Spectral gap of a quantum graph with ten vertices and 18 wires

The wires are AB, AE, AF, AI, BD, BG, CF, CI, CJ, FH, HI, HJ of length 1; AC, BE, CE, DG, DH, GJ of length 3. The Hamiltonian is −d²/dx², with ψ continuous and outgoing slopes that add up to zero at each vertex, so λ₁ = 0. Bound the gap λ₂. How far does it fall when a wire is cut at its midpoint?

Bounds are rounded outwards (lower ones down, upper ones up). Percentages and ratios come from the printed bounds.

No single cut disconnects the graph, so rearrangement compares it with a ring of the same length 30: λ₂ ≥ π²/225 ≥ 0.0438.

From above, take ψ linear on each wire, with A = −3, B = 6, C = −6, D = 10, E = −4, F = −5, G = 10, H = −3, I = −5, J = −3.

wire | ℓ | ∫ψ′² | ∫ψ | ∫ψ²
AB | 1 | 81 | 3/2 | 9
AC | 3 | 3 | −27/2 | 63
AE | 1 | 1 | −7/2 | 37/3
AF | 1 | 4 | −4 | 49/3
AI | 1 | 4 | −4 | 49/3
BD | 1 | 16 | 8 | 196/3
BE | 3 | 100/3 | 3 | 28
BG | 1 | 16 | 8 | 196/3
CE | 3 | 4/3 | −15 | 76
CF | 1 | 1 | −11/2 | 91/3
CI | 1 | 1 | −11/2 | 91/3
CJ | 1 | 9 | −9/2 | 21
DG | 3 | 0 | 30 | 300
DH | 3 | 169/3 | 21/2 | 79
FH | 1 | 4 | −4 | 49/3
GJ | 3 | 169/3 | 21/2 | 79
HI | 1 | 4 | −4 | 49/3
HJ | 1 | 0 | −3 | 9
all | 30 | 874/3 | 5 | 933

With its mean removed, λ₂ ≤ (874/3)/(933 − 5²/30) = 1748/5593 ≤ 0.3126.

On all such functions, ∫ψ′² − 0.3∫ψ² has the diagonal (3.633, 2.733, 2.767, 0.9667, 0.9667, 2.7, 0.9667, 2.733, 2.7, 1.833) and the off-diagonals −1.05 for ℓ = 1 and −0.4833 for ℓ = 3. Of its pivots 3.63, 2.43, 2.69, 0.512, −0.0035, 188, 2.59, 2.48, 0.683, 0.757, one is negative, so these functions' gap exceeds 0.3. The rest of a general ψ vanishes at the vertices, adds its energy without a cross term, and costs at least π²/9. By Cauchy–Schwarz, 1/λ₂ ≤ 1/0.3 + 9/π², so λ₂ ≥ 0.2355. Dividing the wires into equal elements, the same two arguments give:

length | nodes | lower | upper | width/upper | time
1 | 22 | 0.2671 | 0.2746 | 2.7% | 1 ms
1/2 | 52 | 0.2682 | 0.2701 | 0.70% | 3 ms
1/4 | 112 | 0.26845 | 0.26891 | 0.17% | 8 ms
1/8 | 232 | 0.26851 | 0.26863 | 0.045% | 30 ms

On a wire of length ℓ, a solution of energy k² is fixed by its end values, which allows an exact count. The number of levels below k² is Σ⌊kℓ/π⌋ plus the number of negative Gaussian pivots of the vertex matrix with diagonal Σ cot kℓ and off-diagonals −1/sin kℓ.

Here every kℓ is below π, so only the pivots count.

k | pivots, A to J | count
0.5182 | 7.03, 4.70, 5.13, 0.916, −0.252, 14.2, 3.42, 4.76, 0.668, 0.0011 | 1
0.51821 | 7.03, 4.70, 5.13, 0.916, −0.252, 14.2, 3.42, 4.76, 0.667, −0.0029 | 2

The count alone gives 0.268531 ≤ λ₂ ≤ 0.268542, and its lower bound is 6.1 times the first one.

A cut only removes a constraint, so it cannot raise λ₂. The same count is repeated for each wire.

cut | trial ψ at its vertices | new λ₂ ≥ | new λ₂ ≤ | change of midpoint
DH | 10, −3 | 0.17910 | 0.17911 | −33%
GJ | 10, −3 | 0.17653 | 0.17654 | −34%
BE | 6, −4 | 0.20903 | 0.20904 | −22%
AB | −3, 6 | 0.15730 | 0.15731 | −41%
BD | 6, 10 | 0.19609 | 0.19610 | −27%
BG | 6, 10 | 0.19060 | 0.19061 | −29%
AC | −3, −6 | 0.26393 | 0.26395 | −1.7%
CJ | −6, −3 | 0.22779 | 0.22780 | −15%
AF | −3, −5 | 0.26365 | 0.26366 | −1.8%
AI | −3, −5 | 0.26365 | 0.26366 | −1.8%
CE | −6, −4 | 0.26207 | 0.26208 | −2.4%
FH | −5, −3 | 0.25855 | 0.25856 | −3.7%
HI | −3, −5 | 0.25855 | 0.25856 | −3.7%
AE | −3, −4 | 0.23858 | 0.23859 | −11%
CF | −6, −5 | 0.26454 | 0.26455 | −1.5%
CI | −6, −5 | 0.26454 | 0.26455 | −1.5%
DG | 10, 10 | 0.26849 | 0.26850 | −0.02%
HJ | −3, −3 | 0.26789 | 0.26790 | −0.24%

Among these, the largest fall is 41%, for AB.